Spectral gap of a quantum graph with seven vertices and 15 wires

The wires are AB, AC, AD, AE, AF, BD, BF, BG, CD, CE, DF of length 1; AG, CF, DE, EG of length 2. The Hamiltonian is −d²/dx², with ψ continuous and outgoing slopes that add up to zero at each vertex, so λ₁ = 0. Bound the gap λ₂. Does deleting a wire raise it or lower it?

Bounds are rounded outwards (lower ones down, upper ones up). Percentages and ratios come from the printed bounds.

No single cut disconnects the graph, so rearrangement compares it with a ring of the same length 19: λ₂ ≥ 4π²/361 ≥ 0.109.

From above, take ψ linear on each wire, with A = −1, B = 1, C = −4, D = −3, E = 1, F = −4, G = 10.

wire | ℓ | ∫ψ′² | ∫ψ | ∫ψ²
AB | 1 | 4 | 0 | 1/3
AC | 1 | 9 | −5/2 | 7
AD | 1 | 4 | −2 | 13/3
AE | 1 | 4 | 0 | 1/3
AF | 1 | 9 | −5/2 | 7
AG | 2 | 121/2 | 9 | 182/3
BD | 1 | 16 | −1 | 7/3
BF | 1 | 25 | −3/2 | 13/3
BG | 1 | 81 | 11/2 | 37
CD | 1 | 1 | −7/2 | 37/3
CE | 1 | 25 | −3/2 | 13/3
CF | 2 | 0 | −8 | 32
DE | 2 | 8 | −2 | 14/3
DF | 1 | 1 | −7/2 | 37/3
EG | 2 | 81/2 | 11 | 74
all | 19 | 288 | −5/2 | 263

With its mean removed, λ₂ ≤ 288/(263 − (−5/2)²/19) = 21888/19963 ≤ 1.097.

On all such functions, ∫ψ′² − 1.08∫ψ² has the diagonal (2.98, 2.56, 1.7, 2.34, 0.84, 1.7, 0.2) and the off-diagonals −1.18 for ℓ = 1 and −0.86 for ℓ = 2. Of its pivots 2.98, 2.09, 1.13, −3.02, 5.25, 2.18, 0.033, one is negative, so these functions' gap exceeds 1.08. The rest of a general ψ vanishes at the vertices, adds its energy without a cross term, and costs at least π²/4. By Cauchy–Schwarz, 1/λ₂ ≤ 1/1.08 + 4/π², so λ₂ ≥ 0.7511. Dividing the wires into equal elements, the same two arguments give:

length | nodes | lower | upper | width/upper | time
1 | 11 | 0.848 | 0.929 | 8.7% | 1 ms
1/2 | 30 | 0.861 | 0.881 | 2.3% | 1 ms
1/4 | 68 | 0.8639 | 0.8688 | 0.56% | 3 ms
1/8 | 144 | 0.8646 | 0.8658 | 0.14% | 10 ms

On a wire of length ℓ, a solution of energy k² is fixed by its end values, which allows an exact count. The number of levels below k² is Σ⌊kℓ/π⌋ plus the number of negative Gaussian pivots of the vertex matrix with diagonal Σ cot kℓ and off-diagonals −1/sin kℓ.

Here every kℓ is below π, so only the pivots count.

k | pivots, A to G | count
0.92995 | 3.43, 2.53, 1.41, −1.77, 8.75, 2.62, 3.6×10⁻⁵ | 1
0.92996 | 3.43, 2.53, 1.41, −1.77, 8.74, 2.62, −5.5×10⁻⁵ | 2

The count alone gives 0.864807 ≤ λ₂ ≤ 0.864826, and its lower bound is 7.9 times the first one.

Deleting a wire removes both a connection and some length. The same count is repeated for each wire.

deleted | trial ψ at its vertices | new λ₂ ≥ | new λ₂ ≤ | change of midpoint
AG | −1, 10 | 0.88204 | 0.88205 | +2.0%
BG | 1, 10 | 0.57550 | 0.57551 | −33%
EG | 1, 10 | 0.84087 | 0.84088 | −2.8%
BF | 1, −4 | 0.77294 | 0.77295 | −11%
CE | −4, 1 | 0.72717 | 0.72718 | −16%
BD | 1, −3 | 0.79217 | 0.79218 | −8.4%
DE | −3, 1 | 0.84234 | 0.84235 | −2.6%
AC | −1, −4 | 0.82456 | 0.82457 | −4.7%
AF | −1, −4 | 0.82361 | 0.82362 | −4.8%
AB | −1, 1 | 0.85745 | 0.85746 | −0.85%
AD | −1, −3 | 0.84453 | 0.84454 | −2.3%
AE | −1, 1 | 0.82758 | 0.82759 | −4.3%
CD | −4, −3 | 0.89169 | 0.89170 | +3.1%
DF | −3, −4 | 0.89175 | 0.89176 | +3.1%
CF | −4, −4 | 0.96367 | 0.96368 | +11%

Among these, the largest rise is 11%, for CF, and the largest fall is 33%, for BG.